Closed-form bounds for a C₁₃H₁₃ radical with one hexagon in the Hubbard model

The molecule is C₁₃H₁₃, with the SMILES [CH2]C(C=Cc1ccccc1)=CC=C. Its 13 carbons, numbered in that order, have one π orbital each, and the 13 bonds are 1–2–…–10, 11–12–13, 2–11 and 5–10. The Hamiltonian is H = −t Σ hᵢⱼ + U Σ nᵢ↑nᵢ↓, where hᵢⱼ = Σσ (c†ᵢσ cⱼσ + h.c.) hops along a bond. Here t = 1 and U = 2, so energies are in units of t.

We bracket E₀, the lowest energy of this finite lattice model with 13 π electrons, from the bond graph and its spectrum. Working figures are rounded, while bounds come from interval arithmetic.

Bounds are rounded outwards (lower ones down, upper ones up), and working figures to the nearest. Gaps and percentages come from the printed bounds, and a percentage after “at least” is rounded down.

The graph is bipartite, with the seven atoms 1, 3, 5, 7, 9, 11 and 13 on one sublattice and six on the other, so by Lieb's theorem the ground state has spin 1/2. Its adjacency matrix A has one zero eigenvalue, and the others are ±x, where y = x² solves y⁶ − 13y⁵ + 63y⁴ − 143y³ + 158y² − 78y + 12 = 0. So x = 2.1753, 1.9319, 1.4142, 1.1260, 1 and 0.5176. Dropping the repulsion gives E₀ ≥ −2Σx ≥ −16.331.

At half filling the repulsion equals Σ(nᵢ − 1)². Give each atom all of its repulsion and half of each hop. Its d neighbours act as one orbital with hopping √d/2, so that star's lowest energy is 0.5 − √(0.25 + d). With two of degree 1, nine of degree 2 and two of degree 3, E₀ ≥ −2×0.6181 − 9×1.0000 − 2×1.3028 = −12.8418.

Langer and Mattis's bound splits H − 6.5 by spin, into two copies of Tσ + 0.5Σsᵢ(nᵢσ − ½), where Tσ is one spin's hopping and sᵢ = 2nᵢ,−σ − 1 = ±1 is conserved. With s the diagonal matrix of those signs, each is at least −½tr√(A² + 0.25 − 0.5(As + sA)). Changing sign on one sublattice reverses only the last term, so by concavity it can be dropped:
E₀ ≥ 6.5 − tr√(A² + 0.25) ≈ 6.5 − 2(2.2320 + 1.9956 + 1.5000 + 1.2320 + 1.1180 + 0.7197) − 0.5 = −11.5946, and the certified bound is E₀ ≥ −11.595.

Counting closed walks avoids the eigenvalues. From tr A² = 26, Jensen's inequality gives E₀ ≥ 6.5 − 13√(2 + 0.25) ≥ −13.000. The graph has 13 bonds, 15 two-bond paths, 16 three-bond paths, two three-armed stars and one 6-cycle, so tr A⁴ = 2×13 + 4×15 = 86 and tr A⁶ = 2×13 + 12×15 + 6×16 + 12×2 + 12×1 = 338. The Gauss rule with these moments of y = x² has nodes at the roots of 221y² − 1079y + 696, 0.765 and 4.117, with weights 8.211 and 4.789. It can only overestimate √(y + 0.25), whose fourth derivative is negative, so E₀ ≥ −11.781, which recovers 87% of the 1.405 that Jensen lost.

For upper bounds, let the two spins fill the negative levels of −A with opposite staggered potentials ±Δ. At Δ = 0.3, with ω = √(x² + Δ²), each eigenvalue ±x contributes −x²/ω to the hopping energy and Δ/ω to the total staggered moment.

x | eigenvalues | ω | x²/ω | Δ/ω
2.1753 | 2 | 2.196 | 2.155 | 0.137
1.9319 | 2 | 1.955 | 1.909 | 0.153
1.4142 | 2 | 1.446 | 1.383 | 0.207
1.1260 | 2 | 1.165 | 1.088 | 0.258
1.0000 | 2 | 1.044 | 0.958 | 0.287
0.5176 | 2 | 0.598 | 0.448 | 0.502
0.0000 | 1 | 0.300 | 0.000 | 1.000

The hopping energy is −15.882, and the moment per atom is m = 0.3145. Each atom's double occupancy is (1 − mᵢ²)/4, and uneven moments only lower the total, so this spin-density wave's repulsion is at most 6.5(1 − m²) ≈ 5.857, and E₀ ≤ −10.024. A self-consistent unrestricted determinant reaches −10.146, with |n↑ − n↓| = 0.66 (1), 0.60 (13), 0.49 (11), 0.33 (4), 0.32 (12), 0.30 (3), 0.27 (2), 0.14 (6, 10), 0.13 (8) and 0.10 (5, 7, 9) on the atoms in brackets.

A product of singlets puts the six-electron ground state on the hexagon {5, 6, 7, 8, 9, 10} (at most −5.4094) and the two-electron one on 2–11, 3–4 and 12–13 (1 − √5 = −1.2361 each), and leaves one electron on atom 1. The other four bonds average to zero, so E₀ ≤ −9.117.

With the unrestricted determinant, −11.595 ≤ E₀ ≤ −10.146, a gap of 14% of that state's binding energy from separate atoms. A matrix-product state of bond dimension 200 reaches −10.972, so at least 57% of that gap is on the upper side. The ground state is also a trial state at any other U′, with energy E₀ + (U′ − 2)D, where D = Σ⟨nᵢ↑nᵢ↓⟩. Langer and Mattis's bound is −14.916 at U′ = 0.5 and −8.696 at U′ = 4, so (−8.696 + 10.972)/2 ≤ D ≤ (−10.972 + 14.916)/1.5. The mean double occupancy D/13 therefore lies between 0.087 and 0.203.